Particular solutions in a notched quadrilateral

The vertices are A(0, 0), B(4, 2), C(2, 3) and D(1, 4), anticlockwise. Enclose the lowest eigenvalues of the continuum −∇² with hard walls.

Bounds are rounded outwards (lower ones down, upper ones up), and the relative error ε is rounded up.

In polar coordinates about a corner, with θ = 0 on the next side and continuous across the polygon, write [ν] = J_ν(1.93r) sin νθ. If ν is a multiple of 180°/angle, this vanishes on both adjacent sides. The sum u of the terms below solves −∇²u = 1.93²u exactly, and is fitted to be small on the walls. Every fit starts from an accurate finite-element estimate of the level.

corner | angle | terms | r, θ at (1.6, 2) | value there
A | 49.40° | −0.01[3.644] | 2.561, 24.8° | −0.004
B | 53.13° | 0.02[3.388] | 2.400, 26.6° | 0.008
C | 198.43° | 1.35[0.907] − 0.62[1.814] − 0.67[2.721] + 0.49[3.628] + 1.36[4.535] + 0.05[5.443] + 0.89[6.350] | 1.077, 113.2° | 0.998
D | 59.04° | −0.01[6.098] | 2.088, 30.7° | 6×10⁻⁵

side | u at its midpoint, corner by corner | proved bound on its size along the side
AB | 0.0016 + 0.0008 = 0.0024 | 0.013
BC | 0.0007 − 0.0008 = −0.0001 | 0.0032
CD | 0.00028 − 0.00165 = −0.00137 | 0.0015
DA | 0.0006 − 0.0052 = −0.0046 | 0.013

On the disc of radius 1.05 about (1.6, 2), the angular mean of u is 1.002 J₀(1.93r), whose square integrates to 1.002²π×1.05²(J₀² + J₁²), with J₀ = 0.209 and J₁ = 0.575 at the rim. So ‖u‖ ≥ 1.14. Then ε = (wall maximum)√area/‖u‖ ≤ 0.013√6.5/1.14 ≤ 0.030, and Moler–Payne puts a level between 1.93²/(1 ± ε), in [3.61, 3.85]. It is λ₁, since finite elements prove λ₂ ≥ 7.91. Longer sums, with the wavenumber refitted, give:

terms | relative error ε | lower | upper | time
16 | 0.0068 | 3.685 | 3.737 | 0.2 s
24 | 0.00052 | 3.7093 | 3.7133 | 0.2 s
32 | 3.6×10⁻⁵ | 3.71114 | 3.71142 | 0.3 s
40 | 1.1×10⁻⁵ | 3.711240 | 3.711323 | 0.3 s
48 | 3.9×10⁻⁶ | 3.711267 | 3.711297 | 0.3 s

With one corner left out and all 32 terms placed at the others, ε is 0.043 without C (ν = 0.907), 7.0×10⁻⁵ without D (ν = 3.049), 4.1×10⁻⁵ without B (ν = 3.388) and 2.2×10⁻⁵ without A (ν = 3.644).

Higher levels are enclosed in the same way, and numbered by finite-element bounds on their neighbours.

level | the one before ≤ | the next ≥ | ε, 48 terms | enclosure
2 | 3.72 | 8.96 | 1.4×10⁻⁵ | 7.99743 to 7.99766
3 | 8.00 | 13.3 | 9.8×10⁻⁶ | 9.07320 to 9.07339
4 | 9.08 | 15.3 | 6.1×10⁻⁵ | 13.5411 to 13.5428